Moment hierarchy for the transverse-field Ising ferromagnet on a bond-depleted diamond lattice, J = (−1, −0.4, −0.6, −0.5), h = 0.8

Spins 1/2 with Pauli matrices X, Y, Z sit on an infinite diamond lattice with 1/6 of its bonds removed. Its 3D cell has six sites (A1, A2, B, C1, C2, D), and C2(0,1,1) is C2 shifted by (0,1,1) cells. Each cell's ten bonds form four symmetry classes:
class 1, J₁ = −1: A1–B, A2–B (making three-site paths)
class 2, J₂ = −0.4: A1–C2(0,1,1), A2–C1(0,0,−1) (making dimers)
class 3, J₃ = −0.6: B–D, B–D(1,0,0) (making chains)
class 4, J₄ = −0.5: A1–C1, A1–C1(1,0,0), A2–C2, A2–C2(−1,0,0) (making chains)
H = Σ J ZᵢZⱼ − h Σ Xᵢ counts each bond once, with h = 0.8. Bound the ground-state energy per site, e.

Bounds and proved ranges are rounded outwards (lower ends down, upper ends up). Gaps and percentages come from the printed numbers.

Let z₁, z₂, z₃, z₄ be the means of ⟨ZZ⟩ over each class and x(A), x(B), x(C), x(D) those of ⟨X⟩ over each letter's sites. Then e = −(1/3)z₁ − (2/15)z₂ − 0.2 z₃ − (1/3)z₄ − (4/15)x(A) − (2/15)x(B) − (4/15)x(C) − (2/15)x(D). Squares give a first bound. Products are symmetrized, so that anticommuting strings cancel, and a string outside H is bounded by ±1.
Call A1 site 0 and B, C2(0,1,1), C1, C1(1,0,0) sites 1 to 4, with T₁ = Z₀Z₁, T₂ = Z₀Z₂, T₃ = Z₀Z₃+Z₀Z₄ and T₄ = X₀. For V = −1.6 + 0.8 T₁ + 0.2 T₂ + 0.1 T₃ + T₄,
  0 ≤ V² = 2.56 − 2.56 T₁ − 0.64 T₂ − 0.32 T₃ − 3.2 T₄ + 0.64 T₁² + 0.32 T₁T₂ + 0.16 T₁T₃ + 1.6 T₁T₄ + 0.04 T₂² + 0.04 T₂T₃ + 0.4 T₂T₄ + 0.01 T₃² + 0.2 T₃T₄ + T₄².
On average T₁ = z₁, T₂ = z₂, T₃ = 2z₄, T₄ = x(A), T₁² = 1, T₁T₂ ≤ 1, T₁T₃ ≤ 2, T₁T₄ = 0, T₂² = 1, T₂T₃ ≤ 2, T₂T₄ = 0, T₃² ≤ 4, T₃T₄ = 0 and T₄² = 1, so −2.56 z₁ − 0.64 z₂ − 0.64 z₄ − 3.2 x(A) ≥ −5.
Call B site 0 and A1, A2, D, D(1,0,0) sites 1 to 4, with T₁ = Z₀Z₁+Z₀Z₂, T₂ = Z₀Z₃+Z₀Z₄ and T₃ = X₀. For V = −1.6 + 0.5 T₁ + 0.1 T₂ + T₃,
  0 ≤ V² = 2.56 − 1.6 T₁ − 0.32 T₂ − 3.2 T₃ + 0.25 T₁² + 0.1 T₁T₂ + T₁T₃ + 0.01 T₂² + 0.2 T₂T₃ + T₃².
On average T₁ = 2z₁, T₂ = 2z₃, T₃ = x(B), T₁² ≤ 4, T₁T₂ ≤ 4, T₁T₃ = 0, T₂² ≤ 4, T₂T₃ = 0 and T₃² = 1, so −3.2 z₁ − 0.64 z₃ − 3.2 x(B) ≥ −5.
Call C1 site 0 and A2(0,0,1), A1, A1(−1,0,0) sites 1 to 3, with T₁ = Z₀Z₁, T₂ = Z₀Z₂+Z₀Z₃ and T₃ = X₀. For V = −1.6 + 0.3 T₁ + 0.5 T₂ + T₃,
  0 ≤ V² = 2.56 − 0.96 T₁ − 1.6 T₂ − 3.2 T₃ + 0.09 T₁² + 0.3 T₁T₂ + 0.6 T₁T₃ + 0.25 T₂² + T₂T₃ + T₃².
On average T₁ = z₂, T₂ = 2z₄, T₃ = x(C), T₁² = 1, T₁T₂ ≤ 2, T₁T₃ = 0, T₂² ≤ 4, T₂T₃ = 0 and T₃² = 1, so −0.96 z₂ − 3.2 z₄ − 3.2 x(C) ≥ −5.25.
Call D site 0 and B, B(−1,0,0) sites 1 to 2, with T₁ = Z₀Z₁+Z₀Z₂ and T₂ = X₀. For V = −1.6 + 0.6 T₁ + T₂,
  0 ≤ V² = 2.56 − 1.92 T₁ − 3.2 T₂ + 0.36 T₁² + 1.2 T₁T₂ + T₂².
On average T₁ = 2z₃, T₂ = x(D), T₁² ≤ 4, T₁T₂ = 0 and T₂² = 1, so −3.84 z₃ − 3.2 x(D) ≥ −5.
Multiplying by 1/12, 0.0375, 1/12 and 1/24 and adding gives e ≥ −1.25 + R, with the remainder R = −0.016 z₃ − 0.01334 z₄ − 0.01334 x(B) (rounded away from zero). Since z₃ ≤ 1, z₄ ≤ 1 and x(B) ≤ 1, R ≥ −0.04268. So e ≥ −1.2927.

Any state bounds e from above. These repeat a unit along the given cell vectors, perhaps with commuting or disjoint gates on top, so that interval arithmetic can evaluate them on the infinite lattice.
optimized unit | repeated by | e ≤
six unentangled spins | (1,0,0) (0,1,0) (0,0,1) | −1.1762
six spins with 10 commuting gates exp(−iθSᶻSᶻ), one a bond, in local axes | (1,0,0) (0,1,0) (0,0,1) | −1.1784
one 12-site cluster | (1,1,0) (1,0,1) (0,1,1) | −1.1778
one 12-site cluster joined by three 4-site gates | (2,0,0) (1,0,1) (0,1,0) | −1.1785

The matrix ⟨P†Q⟩ over any list of operators is positive semidefinite in every state. A ground state averaged over symmetries keeps its energy, so entries can be equated under translations and 4 point operations, and many vanish or coincide by spin symmetries and time reversal. Optimizing over the remaining entries, or moments, is a semidefinite program, whose dual certificate is verified in interval arithmetic. Lists are centred on A1, B, C1 and D, with 1 included, and reach is the sum of an operator's sites' distances from the centre, in bonds. For example, with A1, B, C2(0,1,1), C1 as sites 0 to 3, the matrix's real part includes
P \ Q | Z₀ | Z₁ | Z₂ | Z₃ | iY₀
Z₀ | 1 | z₁ | z₂ | z₄ | x(A)
Z₁ | z₁ | 1 | ⟨Z₁Z₂⟩ | ⟨Z₁Z₃⟩ | 0
Z₂ | z₂ | ⟨Z₁Z₂⟩ | 1 | ⟨Z₂Z₃⟩ | 0
Z₃ | z₄ | ⟨Z₁Z₃⟩ | ⟨Z₂Z₃⟩ | 1 | 0
iY₀ | x(A) | 0 | 0 | 0 | 1

rung | operators added (how many at each centre) | moments | e ≥ | relative gap to −1.1785 | seconds
1 | X, Y, Z to reach 1 (15+15+12+9); H's own bond strings to reach 1 (4+4+3+2) | 61 | −1.2144 | 3.0% | <0.1
2 | X, Y, Z to reach 3 (96+81+90+63); H's own bond strings to reach 3 (13+12+12+8) | 724 | −1.1925 | 1.2% | 0.3
3 | other Pauli strings on bonds to reach 1 (32+32+24+16) | 1355 | −1.1819 | 0.29% | 1
4 | X, Y, Z to reach 4 (186+165+177+117); other Pauli strings on bonds to reach 3 (104+96+96+64) | 4480 | −1.1800 | 0.13% | 20

Starting from rung 3's −1.1819, each group of operators is either dropped or extended by one shell, and the extensions' gains were used to choose rung 4:
operators | e ≥ if dropped | next reach (how many) | moments | e ≥ if extended
X, Y, Z | −1.1950 | 4 (186+165+177+117) | 2598 | −1.1812
H's own bond strings | −1.1819 | 5 (36+30+33+22) | 1803 | −1.1816
other Pauli strings on bonds | −1.1925 | 3 (104+96+96+64) | 2901 | −1.1804
Dropping X, Y, Z costs most, 0.0131 or 385% of that rung's gap. Of the extensions that were run, that of other Pauli strings on bonds gains most, 0.0015 or 44% of that rung's gap.

Rung 4 raises the −1.2927 worked out above to −1.1800, with a separate certificate that isn't printed. So −1.1800 ≤ e ≤ −1.1785. Quantum Monte Carlo on 1152 sites at temperature 1/10 gives an uncertified −1.1787 ± 0.0003. Minimizing and maximizing a mean under rung 3 and e ≤ −1.1785 bounds it too.
symmetry-averaged mean | rung 4, uncertified | best trial state | proved range
z₁ | 0.891 | 0.894 | 0.831 to 0.931
z₂ | 0.788 | 0.793 | 0.707 to 0.852
z₃ | 0.784 | 0.787 | not run
z₄ | 0.791 | 0.795 | not run
x(A) | 0.369 | 0.361 | not run
x(B) | 0.295 | 0.284 | not run
x(C) | 0.534 | 0.530 | not run
x(D) | 0.579 | 0.576 | 0.436 to 0.711
ZZ on A1–A2 (2 steps) | 0.861 | not run | 0.765 to 0.922
ZZ on A1–D (2 steps) | 0.756 | not run | 0.642 to 0.842
ZZ on A1–C2 (3 steps) | 0.781 | not run | 0.684 to 0.849
ZZ on A1–B(1,0,0) (3 steps) | 0.883 | not run | not run
ZZ on A1–D(1,0,1) (4 steps) | 0.752 | not run | not run

At other values of h, rung 3 and a state with commuting gates, its repeating unit and angles chosen afresh for each row, give these bounds, beside some of the rung's uncertified means:
h | e ≥ | e ≤ | relative gap | x(A) | x(B) | x(C) | x(D) | ZZ on A1–A2
0.2 | −1.0114 | −1.0113 | 0.0099% | 0.08 | 0.06 | 0.14 | 0.17 | 0.99
0.4 | −1.0456 | −1.0451 | 0.048% | 0.17 | 0.14 | 0.28 | 0.32 | 0.97
0.6 | −1.1025 | −1.1010 | 0.14% | 0.27 | 0.21 | 0.41 | 0.46 | 0.93
1 | −1.2835 | −1.2767 | 0.53% | 0.49 | 0.41 | 0.65 | 0.69 | 0.76
1.2 | −1.4073 | −1.3959 | 0.82% | 0.61 | 0.53 | 0.75 | 0.78 | 0.62
1.6 | −1.7190 | −1.7004 | 1.1% | 0.85 | 0.79 | 0.92 | 0.92 | 0.27